Critical couplings of the well e^(−√r)/r, from Birman–Schwinger traces

In the continuum in three dimensions, H = −∇² − g v(r) (ħ = 1, mass ½), with v(r) = e^(−√r)/r. Bound states with ℓ = 0 appear at couplings g₁ < g₂ < …. Bound the first two from the sums Tₙ = Σⱼ gⱼ⁻ⁿ, then repeat for ℓ = 1 and for ℓ = 2.

Bounds are rounded outwards (lower ones down, upper ones up). Percentages come from the printed numbers.

At zero energy the radial function is f, with f″ + 2f′/r = −g v f and f(0) = 1. It decays when the Jost function D(g) = f(∞) vanishes. Expanding f = Σ(−g)ⁿfₙ gives f₀ = 1 and fₙ₊₁(r) = ∫₀^r s v(s) [1 − s/r] fₙ(s) ds, and these nested integrals were enclosed with piecewise Taylor polynomials in 0.3 s. With D = Σ(−g)ⁿdₙ:

d₁ = ∫ r v dr = 2
d₂ ≈ 1.364468, d₃ ≈ 0.4681950, d₄ ≈ 0.09648311, d₅ ≈ 0.01324564, d₆ ≈ 0.001297211

Decimals are shown rounded, and later steps use unrounded values. D is the determinant Π(1 − g/gⱼ) of a positive kernel, so T₁ = d₁, T₂ = d₁T₁ − 2d₂, and so on by Newton's identities:

T₂ ≈ 4.000000 − 2.728935 ≈ 1.271065
T₃ ≈ 2.542129 − 2.728935 + 1.404585 ≈ 1.217779
T₄ ≈ 2.435558 − 1.734327 + 0.9363901 − 0.3859324 ≈ 1.251689
T₅ ≈ 1.310126, T₆ ≈ 1.378593

Positivity means Tₙ^(−1/n) < g₁ < Tₙ₋₁/Tₙ. By Bonferroni's inequalities, the first zero of D cut off at order n is a lower bound for odd n and an upper one for even n. A validated node count gives 0.948070 < g₁ < 0.948071, and brackets give each printed bound's relative error, from the middle of that interval.

n | Tₙ^(−1/n) | Tₙ₋₁/Tₙ | zero at order n
1 | 0.500 (47%) | none | 0.500 (47%)
2 | 0.886 (6.5%) | 1.574 (66%) | none
3 | 0.936 (1.3%) | 1.044 (10%) | 0.847 (11%)
4 | 0.9454 (0.28%) | 0.973 (2.6%) | 0.977 (3.1%)
5 | 0.94740 (0.071%) | 0.9554 (0.77%) | 0.9458 (0.24%)
6 | 0.94789 (0.019%) | 0.9504 (0.25%) | 0.94823 (0.017%)

Four traces also define a 2×2 Ritz problem, (T₁ − gT₂)(T₃ − gT₄) = (T₂ − gT₃)², or g² − 8.847901g + 7.592719 = 0. Its roots G₁ ≈ 0.96294 and G₂ ≈ 7.8850 give g₁ ≤ 0.963, 1.7 times closer than T₃/T₄, and g₂ ≤ 7.89. Taking G₂⁻⁴ ≈ 0.000259 out of T₄ raises that trace's bound from 0.945422 to g₁ ≥ 0.945471, which removes 1.9% of its error. Taking G₁⁻² ≈ 1.0785 out of T₂ gives g₂ ≥ 2.27, which is 23% below the node count's g₂ ≈ 2.9539.

For ℓ = 1, the kernel is [1 − (s/r)³]/3:
d₁ = ∫ r v dr/3 = 2/3 ≈ 0.6666667
d₂ ≈ 0.1951520, d₃ ≈ 0.03382889, d₄ ≈ 0.003946238
T₂ ≈ 0.44444444 − 0.39030407 ≈ 0.05414037
T₃ ≈ 0.036093581 − 0.130101358 + 0.101486666 ≈ 0.007478889
T₄ ≈ 0.00498592633 − 0.01056560370 + 0.02255259254 − 0.01578495165 ≈ 0.001187964
Then g² − 46.17272g + 245.1088 = 0, so 5.38 ≤ g₁ ≤ 6.12 and, from T₃, 6.84 ≤ g₂ ≤ 40.1.

For ℓ = 2, the kernel is [1 − (s/r)⁵]/5:
d₁ = ∫ r v dr/5 = 2/5 = 0.4
d₂ ≈ 0.07405803, d₃ ≈ 0.008493946, d₄ ≈ 0.0006813759
T₂ ≈ 0.16000000 − 0.14811606 ≈ 0.01188394
T₃ ≈ 0.0047535777 − 0.0296232112 + 0.0254818377 ≈ 0.0006122042
T₄ ≈ 0.000244881689 − 0.000880101474 + 0.003397578357 − 0.002725503599 ≈ 0.00003685497
Then g² − 118.1638g + 1640.388 = 0, so 12.8 ≤ g₁ ≤ 16.1 and, from T₄, 14.6 ≤ g₂ ≤ 102.1.

In these two cases node counts give g₁ ≈ 5.5812 and 13.898, and g₂ ≈ 9.4346 and 19.598, so g₂/g₁ goes from 3.12 to 1.69 and 1.41. Bargmann's 1/T₁ now falls short of g₁ by 73% and 82%, and T₂^(−1/2) by 23% and 34%. Since 7.89 < 12.8, the second ℓ = 0 level binds before the first ℓ = 2 level.